5 to 42 fermions held together by gravity in two dimensions

N identical fermions move in the two-dimensional continuum at zero total momentum, with H = Σpᵢ²/2m + Σv(rᵢⱼ) over all pairs and v(r) = −1/r. Units are ħ = m = 1. They have two spin states. Bound the bottom E of the spectrum when these hold 3 + 2, 8 + 8 or 21 + 21 particles.

Bounds are rounded outwards (lower ones down, upper ones up), with each boson energy in the summary rounded up. Gaps come from the printed numbers.

Pairs. At zero total momentum H is the sum over pairs of ap² + v with a = 2/N (Hall–Post), so an even pair is above that operator's lowest even level, and an odd pair above its lowest odd one (0 if there is none). Even pairs outnumber odd ones by at most Σ(column − row) over the Young diagram whose columns are the spin populations.
Stars. H is also half the sum, over each choice of a central particle, of the others moving independently around it in ap² + v with a = 1/(N − 1) (Lévy-Leblond). They must fill its levels by Pauli's rule. Let Fₙ be the sum of the lowest n states; labels such as 1p count the levels within a partial wave. A spin state with n particles then contributes [(N − n)Fₙ + nFₙ₋₁]/2.
Upper bounds come from determinants of oscillator orbitals, the lowest being exp(−r²/2s), filled in the order x, y, xx, xy, …. With Q quanta, their internal kinetic energy is (Q + (N − 1))/2s, and their potential energy is a sum of Talmi integrals Iₖ, the means of v in the densities r²ᵏ exp(−r²/2s). As v is concave in r², any tangent α + λr² lies above it, and that solvable problem bounds E from the same side (envelope theory).

N = 3 + 2. At a = 2/5 the even and odd levels are −5/2 and −5/18. The diagram gives −2, so at least 6 of the 10 pairs are odd, and E ≥ 4 × (−5/2) + 6 × (−5/18) ≥ −11.67. At a = 1/4 the lowest states are at or above −4 (1s) and −4/9 (2s, 1p ×2), so E ≥ F₃ + 3 F₂ + F₁ = 1 × (−44/9) + 3 × (−40/9) + 1 × (−4) ≥ −22.23. The determinant has Q = 3 and ⟨H⟩ = 3.5/s + (7/2)I₀ + (11/2)I₁ + I₂. At s = 0.711, I₀, I₁, … ≈ −1.4864, −0.74318, −0.55739, so ⟨H⟩ ≈ 4.923 − 9.847 and E ≤ −4.92. The tangent at r = 2.45 has α ≈ −0.6122 and λ ≈ 0.03400, so E ≤ 10α + 7√(10λ) ≤ −2.04.

N = 8 + 8. At a = 1/8 the even and odd levels are −8 and −8/9. The diagram gives −48, so at least 84 of the 120 pairs are odd, and E ≥ 36 × (−8) + 84 × (−8/9) ≥ −362.7. At a = 1/15 the lowest states are at or above −15 (1s), −5/3 (2s, 1p ×2) and −3/5 (3s, 2p ×2, 1d ×2), so E ≥ 8 F₈ + 8 F₇ = 8 × (−112/5) + 8 × (−109/5) ≥ −353.6. The determinant has Q = 28 and ⟨H⟩ ≈ 21.5/s − 77.79/√s. At s = 0.306, ⟨H⟩ ≈ 70.3 − 140.6 and E ≤ −70.3. The tangent at r = 2.05 has α ≈ −0.7317 and λ ≈ 0.05804, so E ≤ 120α + 43√(32λ) ≤ −29.2.

N = 21 + 21. At a = 1/21 the even and odd levels are −21 and −7/3. The diagram gives −399, so at least 630 of the 861 pairs are odd, and E ≥ 231 × (−21) + 630 × (−7/3) ≥ −6321. At a = 1/41 the lowest states are at or above −41 (1s), −41/9 (2s, 1p ×2), −41/25 (3s, 2p ×2, 1d ×2), −41/49 (4s, 3p ×2, 2d ×2, 1f ×2) and −41/81 (5s, 4p ×2, 3d ×2), so E ≥ 21 F₂₁ + 21 F₂₀ = 21 × (−202007/2835) + 21 × (−200572/2835) ≥ −2983. The determinant has Q = 140 and ⟨H⟩ ≈ 90.5/s − 455.6/√s. At s = 0.158, ⟨H⟩ ≈ 573 − 1146 and E ≤ −573. The tangent at r = 1.85 has α ≈ −0.8108 and λ ≈ 0.07897, so E ≤ 861α + 181√(84λ) ≤ −231.

Summary. The first bound puts every pair in the even level. The gap is between the best lower bound and the upper one, relative to the size of the lower bound.
N | no Pauli rule | parity | stars | upper bound | gap
3 + 2 | −25.00 | −11.67 | −22.23 | −4.92 | 58% (parity)
8 + 8 | −960.0 | −362.7 | −353.6 | −70.3 | 80% (stars)
21 + 21 | −18081 | −6321 | −2983 | −573 | 81% (stars)
Subtracting the energy of a Gaussian state of as many bosons proves that antisymmetry costs at least −11.67 + 19.63 = 7.96 for N = 5, −353.6 + 753.9 = 400.3 for N = 16 and −2983 + 14200 = 11217 for N = 42.